A static Holstein distortion of the Hubbard model on a chain with triangles, pentagons and four sites per cell at n = 1

Spin-½ electrons move on an infinite one-dimensional lattice with sites A, B, C and D in each cell. Each cell's bonds, with the far end's cell offset in brackets, are of four types:
  α: A–C, B–C
  β: C–D, C–D(1)
  γ: B–A(1)
  δ: D–D(1)
Coordination numbers are 2 for A and B, and 4 for C and D.

  H = −Σ_bonds t T_ij + Σ_sites U d_i,

with T_ij = Σ_σ (c†_iσ c_jσ + h.c.), n_i = n_i↑ + n_i↓ and d_i = n_i↑ n_i↓. Here t = 1 and U = 6. There is n = 1 electron per site, and e is the ground-state energy per site. A static distortion adds u n_i to H on A, and subtracts it on B, at an elastic cost Ku² per site, with |u| ≤ 4. For which K does the minimum of Φ = e(u) + Ku² provably lie at u ≠ 0, and where?

Bounds on e, Φ and |u| are rounded outwards (lower ones down, upper ones up), and the limits on K down. Gaps come from the printed numbers.

Lower bounds come from Anderson's argument. In a symmetry-averaged state equivalent terms have equal means, so one cell of H − μ Σ n_i has the same mean as any cluster operator h with the same total coefficient for each type of term. That mean is at least the lowest level of h over all particle numbers, or the sum of these if several clusters share h. The equivalent sites are A ~ B. At u ≠ 0 only the symmetries that keep the distortion count, so some types split. The coefficients are optimized on the sites A0 C0 D0 D1 (I) and B0 C0 A1 C1 (II), and then on B0 C0 D0 A1 C1 D1 D2, there with T_ij and S_i·S_j allowed on further pairs (S_i the spin at i), in 1 s a point. Sites are named by position, so B1 is site B of cell 1. Upper bounds are from matrix-product states of bond dimension up to 56. The gap between the two is given relative to the energy 0.537 that the undistorted trial state gains over uncorrelated sites, filled at random so as to minimize just the on-site terms. These have energy 0.

At u = 0, with sites numbered from 1 as listed, the coefficients on four sites, at μ = 3.5, round to
  h on I = −0.58 T_12 − 2(T_23 + T_24)/2 − T_34 + 1.33 d_1 + 4.49 d_2 + 6(d_3 + d_4)/2 − 0.08 n_1 − 1.8 n_2 − 3.5(n_3 + n_4)/2.
  h on II = −1.42(T_12 + T_34)/2 − T_13 + 10.67(d_1 + d_3)/2 + 1.51(d_2 + d_4)/2 − 6.92(n_1 + n_3)/2 − 1.7(n_2 + n_4)/2.
With 0, 1, 2, … electrons the lowest levels are about 0.00, −3.80, −6.81, −7.242, −7.245, −6.33, −4.65, −2.40, 1.06 on I; 0.00, −4.59, −7.96, −9.07, −10.070, −10.072, −9.95, −8.10, −5.06 on II. The proved minima give e ≥ [−7.2449 − 10.0724 + 3.5 × 4]/4 ≥ −0.830. A separate certificate, not shown, has less rounded coefficients, and its own minima over all particle numbers give −0.829.

At u = 2, the coefficients on four sites, at μ = 3.64, round to
  h on I = −0.58 T_12 − T_23 − T_24 − T_34 + 1.89 d_1 + 3.91 d_2 + 3 d_3 + 3 d_4 − 0.11 n_1 − 1.74 n_2 − 1.82 n_3 − 1.82 n_4.
  h on II = −0.42 T_34 − T_12 − T_13 + 4.11 d_3 + 6 d_1 + 1.87 d_2 + 0.22 d_4 − 1.53 n_3 − 5.64 n_1 − 1.61 n_2 − 0.29 n_4.
The levels are about 0.00, −3.82, −6.89, −7.361, −7.362, −6.46, −4.47, −2.29, 0.82 on I; 0.00, −6.08, −8.93, −10.29, −10.778, −10.779, −10.56, −9.00, −5.94 on II. The proved minima give e ≥ [−7.3617 − 10.7788 + 3.64 × 4]/4 ≥ −0.896. A separate certificate with less rounded coefficients gives −0.895.

The table's other lower bounds, including all those on 7 sites, come from separate certificates that are not shown. Unless stated otherwise, what follows uses the better lower bound in each row.
u | lower bound, 4 sites | lower bound, 7 sites | upper bound | gap
0 | −0.829 | −0.681 | −0.537 | 27%
0.25 | −0.834 | −0.682 | – | –
0.5 | −0.834 | −0.685 | −0.541 | 27%
1 | −0.842 | −0.698 | −0.557 | 26%
1.5 | −0.861 | −0.721 | −0.584 | 26%
2 | −0.895 | −0.759 | −0.628 | 24%
2.5 | −0.950 | −0.817 | −0.696 | 23%
3 | −1.030 | −0.901 | −0.793 | 20%
4 | −1.284 | −1.165 | – | –

The lattice distorts if some trial state has Φ below the lower bound at u = 0:
  u = 0.5: −0.541 is too high
  u = 1: −0.557 is too high
  u = 1.5: −0.584 is too high
  u = 2: −0.628 is too high
  u = 2.5: (−0.681 + 0.696)/2.5² proves it for K < 0.002
  u = 3: (−0.681 + 0.793)/3² proves it for K < 0.012
So u ≠ 0 for every K < 0.012. The bound from four sites would prove nothing. If the trial energy at u = 0 were exact, the limit would be 0.028.

A symmetry reverses u, and e is concave in u since H is linear in it. So between grid points e lies above the chords of the lower bounds. At K = 0.01 the best trial state has Φ ≤ −0.793 + 0.01 × 3² ≤ −0.703.
range of u | slope of the chord | Φ is at least | verdict
0 to 0.25 | −0.004 | −0.682 | excluded
0.25 to 0.5 | −0.012 | −0.683 | excluded
0.5 to 1 | −0.026 | −0.688 | excluded
1 to 1.5 | −0.046 | −0.699 | excluded
1.5 to 2 | −0.076 | −0.719 | possible
2 to 2.5 | −0.116 | −0.755 | possible
2.5 to 3 | −0.168 | −0.811 | possible
3 to 4 | −0.264 | −1.005 | possible
Solving for the crossings, and rounding outwards, leaves 1.6 ≤ |u| ≤ 4.

At K = 0.0068, u = 3 gives Φ ≤ −0.731, which leaves 1.98 ≤ |u| ≤ 4. At K = 0.02, u = 3 gives Φ ≤ −0.613, which leaves every u. At K = 0.06, u = 0 gives Φ ≤ −0.537, which leaves |u| ≤ 1.89.